Which solvable potential comes closest to the Cornell potential for strangeonium?

In the continuum in three dimensions, H = −2∇² + V(r), in GeV and GeV⁻¹, for two quarks of mass 0.5, with V(r) = −0.4/r + 0.2r. With n radial nodes, bound the levels (n = 0, ℓ = 0), (n = 0, ℓ = 1), (n = 0, ℓ = 2) and (n = 1, ℓ = 1) by pointwise comparison with solvable potentials. Errors, in brackets, are relative to the kinetic energy.

Bounds are rounded outwards (lower ones down, upper ones up). Errors and the gap come from the printed numbers.

Let U be V plus the centrifugal term. If U − W ≥ c everywhere, min–max puts each level above c plus W's level, and U − W ≤ c puts it below. Each c is proved in interval arithmetic, for rounded parameters. Only some of the forms tried are listed. On each side the last is the best, leaving aside any that barely improves on a simpler one. Errors are measured from the middle of the node count's interval.

For n = 0, ℓ = 0, U = −0.4/r + 0.2r, and a validated node count gives 0.8445 < E < 0.8446, with a kinetic energy near 0.396.
- The Coulomb form, W = 2[s(s − 1)/r² − b/r], has the level 2[−b²/(2n + 2s)²]. With s = 1 and b = 0.81: W = −1.62/r and U − W ≥ 0.9879, tightest at r ≈ 2.5. Adding 2[−(0.81/2)²] ≈ −0.3281 gives E ≥ 0.659 (47%).
- The Pöschl–Teller form, W = 2[α²s(s − 1)/sinh²(αr) − α²b(b + 1) sech²(αr)], has the level 2[−α²(b − s − 2n)²] if b > s + 2n. With α = 0.24, s = 0.87 and b = 3: W = −0.01302912/sinh²(0.24r) − 1.3824 sech²(0.24r) and U − W ≥ 1.327, tightest at r ≈ 1.0 and 4.1. Adding 2[−(0.24·2.13)²] ≈ −0.5227 gives E ≥ 0.804 (10%).
- From below, the search found no gain from moving s away from 1 in the Coulomb form.
- The oscillator form, W = 2[s(s − 1)/r² + b²r²], has the level 2[b(4n + 2s + 1)]. With s = 1 and b = 0.132: W = 0.034848r² and U − W ≤ 0.1596, tightest at r ≈ 3.4. Adding 2[0.132·3] ≈ 0.7920 gives E ≤ 0.952 (27%).
- The trigonometric Rosen–Morse form, W = 2[s(s − 1)α²/sin²(αr) − bα cot(αr)], has the level 2[−b²/(2n + 2s)² + α²(n + s)²] inside a wall at π/α. With α = 0.37, s = 1.25 and b = 0.788: W = 0.0855625/sin²(0.37r) − 0.58312 cot(0.37r) and U − W ≤ 0.67, tightest at r ≈ 1.3 and 4.4. Adding 2[0.4625² − (0.788/2.5)²] ≈ 0.2291 gives E ≤ 0.900 (14%).
- From above, the search found no gain from moving s away from 1 in the oscillator form.
The gap is 24%. This is how far the two best curves lie from U:
r | 0.76 | 1.6 | 2.9 | 4.6 | 6.5
probability inside r | 2% | 14% | 49% | 85% | 98%
Pöschl–Teller, below | 0.023 | 0.024 | 0.020 | 0.007 | 0.138
trigonometric Rosen–Morse, above | 0.137 | 0.008 | 0.022 | 0.001 | 0.264

For n = 0, ℓ = 1, U = −0.4/r + 0.2r + 4/r², and a validated node count gives 1.3514 < E < 1.3515, with a kinetic energy near 0.516.
- Coulomb, with s = 2 and b = 1.94: W = 4/r² − 3.88/r and U − W ≥ 1.6685, tightest at r ≈ 4.2. Adding 2[−(1.94/4)²] ≈ −0.4705 gives E ≥ 1.198 (30%).
- Pöschl–Teller, with α = 0.12, s = 1.81 and b = 8.27: W = 0.04222368/sinh²(0.12r) − 2.20789152 sech²(0.12r) and U − W ≥ 2.5431, tightest at r ≈ 2.8 and 6.2. Adding 2[−(0.12·6.46)²] ≈ −1.2019 gives E ≥ 1.341 (2.0%).
- Oscillator, with s = 2 and b = 0.106: W = 4/r² + 0.022472r² and U − W ≤ 0.359, tightest at r ≈ 4.8. Adding 2[0.106·5] ≈ 1.0600 gives E ≤ 1.419 (13%).
- Trigonometric Rosen–Morse, with α = 0.23, s = 2.5 and b = 1.92: W = 0.39675/sin²(0.23r) − 0.8832 cot(0.23r) and U − W ≤ 1.0035, tightest at r ≈ 2.7 and 6.0. Adding 2[0.575² − (1.92/5)²] ≈ 0.3663 gives E ≤ 1.370 (3.6%).

For n = 0, ℓ = 2, U = −0.4/r + 0.2r + 12/r², and a validated node count gives 1.75773 < E < 1.75774, with a kinetic energy near 0.635.
- Coulomb, with s = 3 and b = 3.23: W = 12/r² − 6.46/r and U − W ≥ 2.2018, tightest at r ≈ 5.5. Adding 2[−(3.23/6)²] ≈ −0.5796 gives E ≥ 1.622 (21%).
- Pöschl–Teller, with α = 0.093, s = 2.78 and b = 12.1: W = 0.0855974232/sinh²(0.093r) − 2.74190598 sech²(0.093r) and U − W ≥ 3.25411, tightest at r ≈ 4.0. Adding 2[−(0.093·9.32)²] ≈ −1.50255 gives E ≥ 1.7515 (0.98%).
- Oscillator, with s = 3 and b = 0.0926: W = 12/r² + 0.01714952r² and U − W ≤ 0.5164, tightest at r ≈ 6.1. Adding 2[0.0926·7] ≈ 1.2964 gives E ≤ 1.813 (8.7%).
- Trigonometric Rosen–Morse, with α = 0.17, s = 3.8 and b = 3.45: W = 0.614992/sin²(0.17r) − 1.173 cot(0.17r) and U − W ≤ 1.3457, tightest at r ≈ 4.0 and 7.8. Adding 2[0.646² − (3.45/7.6)²] ≈ 0.4225 gives E ≤ 1.769 (1.8%).

For n = 1, ℓ = 1, U = −0.4/r + 0.2r + 4/r², and a validated node count gives 2.0274 < E < 2.0275, with a kinetic energy near 0.728.
- Coulomb, with s = 2 and b = 3.23: W = 4/r² − 6.46/r and U − W ≥ 2.2018, tightest at r ≈ 5.5. Adding 2[−(3.23/6)²] ≈ −0.5796 gives E ≥ 1.622 (56%).
- Pöschl–Teller, with α = 0.097, s = 1.82 and b = 11.9: W = 0.0280839832/sinh²(0.097r) − 2.88875118 sech²(0.097r) and U − W ≥ 3.2365, tightest at r ≈ 2.4 and 8.8. Adding 2[−(0.097·8.08)²] ≈ −1.2286 gives E ≥ 2.007 (2.8%).
- Oscillator, with s = 2 and b = 0.0844: W = 4/r² + 0.01424672r² and U − W ≤ 0.6461, tightest at r ≈ 7.3. Adding 2[0.0844·9] ≈ 1.5192 gives E ≤ 2.166 (19%).
- Trigonometric Rosen–Morse, with α = 0.18, s = 2.77 and b = 2.86: W = 0.31770792/sin²(0.18r) − 1.0296 cot(0.18r) and U − W ≤ 1.436, tightest at r ≈ 2.6 and 9.1. Adding 2[0.6786² − (2.86/7.54)²] ≈ 0.6332 gives E ≤ 2.070 (5.8%).

By these comparisons, the step from (n = 0, ℓ = 2) up to (n = 1, ℓ = 1) is between 0.238 and 0.319, which proves their order.